A one-dimensional mixture of four Bose gases with contact repulsion

Spinless particles fill an infinite line, with ħ = 1, total density 1 and pair potentials λc δ(x − x′). We bound the ground-state energy per particle, E, at λ = 0.02, 0.2, 0.5 and 2.

Species | Density | Mass | c with A | c with B | c with C | c with D
A (boson) | 0.1 | 1 | 2 | 1 | 1 | 1
B (boson) | 0.1 | 1 | 1 | 2 | 2 | 2
C (boson) | 0.2 | 1 | 1 | 2 | 8 | 1
D (boson) | 0.6 | 1 | 1 | 2 | 1 | 2

Bounds on E and e(γ) are rounded outwards (lower ones down, upper ones up). Gaps come from the printed numbers.

A Lieb–Liniger gas of density n, inverse mass μ and coupling g has the energy density μn³e(γ)/2, with γ = g/(μn). Here e rises from γ at weak coupling to π²/3, and is enclosed from its integral equation, at the unrounded γ. The lowest state of any symmetry is bosonic, so this is a lower bound for any set of species that share μ and g. Split H into such pieces, where the μ's of those that hold a species add to at most its 1/mass, and the g's of those that hold a pair to at most its λc. The pieces' energies add to a lower bound.

λ | Piece | n | μ | g | γ | e(γ) ≥ | Energy
0.02 | ABCD | 1 | 0.4 | 0.02 | 0.0500 | 0.04541 | 0.009082
0.02 | BD | 0.7 | 0.599 | 0.02 | 0.0477 | 0.04342 | 0.004460
0.02 | A | 0.1 | 0.6 | 0.02 | 0.333 | 0.2588 | 0.000078
0.02 | C | 0.2 | 0.6 | 0.14 | 1.17 | 0.7181 | 0.001723
So E ≥ 0.01534. Unused coupling: BC 0.02.
0.2 | ABCD | 1 | 0.51 | 0.2 | 0.392 | 0.2978 | 0.07594
0.2 | BD | 0.7 | 0.488 | 0.2 | 0.585 | 0.4172 | 0.03492
0.2 | A | 0.1 | 0.49 | 0.2 | 4.08 | 1.601 | 0.00039
0.2 | C | 0.2 | 0.49 | 1.4 | 14.3 | 2.543 | 0.00498
So E ≥ 0.1162. Unused coupling: BC 0.2.
0.5 | ABCD | 1 | 0.57 | 0.5 | 0.877 | 0.5775 | 0.16459
0.5 | BD | 0.7 | 0.43 | 0.5 | 1.66 | 0.9262 | 0.06830
0.5 | A | 0.1 | 0.43 | 0.5 | 11.6 | 2.414 | 0.00052
0.5 | C | 0.2 | 0.43 | 3.5 | 40.7 | 2.989 | 0.00514
So E ≥ 0.2385. Unused coupling: BC 0.5.
2 | ABCD | 1 | 0.69 | 2 | 2.90 | 1.325 | 0.4571
2 | BD | 0.7 | 0.31 | 2 | 9.22 | 2.252 | 0.1197
2 | A | 0.1 | 0.31 | 2 | 64.5 | 3.095 | 0.0005
2 | C | 0.2 | 0.31 | 14 | 226 | 3.232 | 0.0040
So E ≥ 0.581. Unused coupling: BC 2.

From above, a group of species shares one Lieb–Liniger wavefunction, with μ averaged over its particles and g over its pairs. Groups that overlap are independent, and add the mean field λc n n′ for each two of their species. Separate domains divide the line; n is then the density inside one, and its energy is weighted by its share.

λ | Group | Domain (share) | n | μ | g | γ | e(γ) ≤ | Energy
0.02 | A | 1 (0.89) | 10/89 | 1 | 0.04 | 0.356 | 0.2741 | 0.000173
0.02 | C | 1 (0.89) | 20/89 | 1 | 0.16 | 0.712 | 0.4895 | 0.002472
0.02 | D | 1 (0.89) | 60/89 | 1 | 0.04 | 0.0593 | 0.05343 | 0.007285
0.02 | B | 2 (0.11) | 10/11 | 1 | 0.04 | 0.0440 | 0.04021 | 0.001662
Mean field adds 0.004494, so E ≤ 0.01609.
0.2 | A | 1 (0.89) | 10/89 | 1 | 0.4 | 3.56 | 1.490 | 0.00094
0.2 | C | 1 (0.89) | 20/89 | 1 | 1.6 | 7.12 | 2.056 | 0.01038
0.2 | D | 1 (0.89) | 60/89 | 1 | 0.4 | 0.593 | 0.4220 | 0.05754
0.2 | B | 2 (0.11) | 10/11 | 1 | 0.4 | 0.440 | 0.3286 | 0.01358
Mean field adds 0.04494, so E ≤ 0.1274.
0.5 | AD | 1 (0.89) | 70/89 | 1 | 43/49 | 1.12 | 0.6946 | 0.15039
0.5 | C | 1 (0.89) | 20/89 | 1 | 4 | 17.8 | 2.666 | 0.01346
0.5 | B | 2 (0.11) | 10/11 | 1 | 1 | 1.10 | 0.6872 | 0.02840
Mean field adds 0.07865, so E ≤ 0.2709.
2 | ABCD | 1 (1) | 1 | 1 | 3.64 | 3.64 | 1.508 | 0.7540
So E ≤ 0.754.

Method | λ = 0.02 | λ = 0.2 | λ = 0.5 | λ = 2
E ≥, pieces of one species (0.03 s per λ) | 0.00889 | 0.0602 | 0.1134 | 0.231
E ≥, pieces of up to two species (0.1 s) | 0.01307 | 0.0931 | 0.1840 | 0.411
E ≥, pieces of up to three species (0.2 s) | 0.01528 | 0.1145 | 0.2329 | 0.548
E ≥, pieces of up to four species (0.2 s) | 0.01534 | 0.1162 | 0.2385 | 0.581
E ≤, all independent | 0.01630 | 0.1343 | 0.2985 | 0.972
E ≤, one group | 0.01677 | 0.1397 | 0.2972 | 0.754
E ≤, all apart | 0.02543 | 0.1937 | 0.3860 | 0.873
E ≤, best grouping | 0.01609 | 0.1274 | 0.2709 | 0.754
best gap/upper bound | 4.7% | 8.8% | 12% | 23%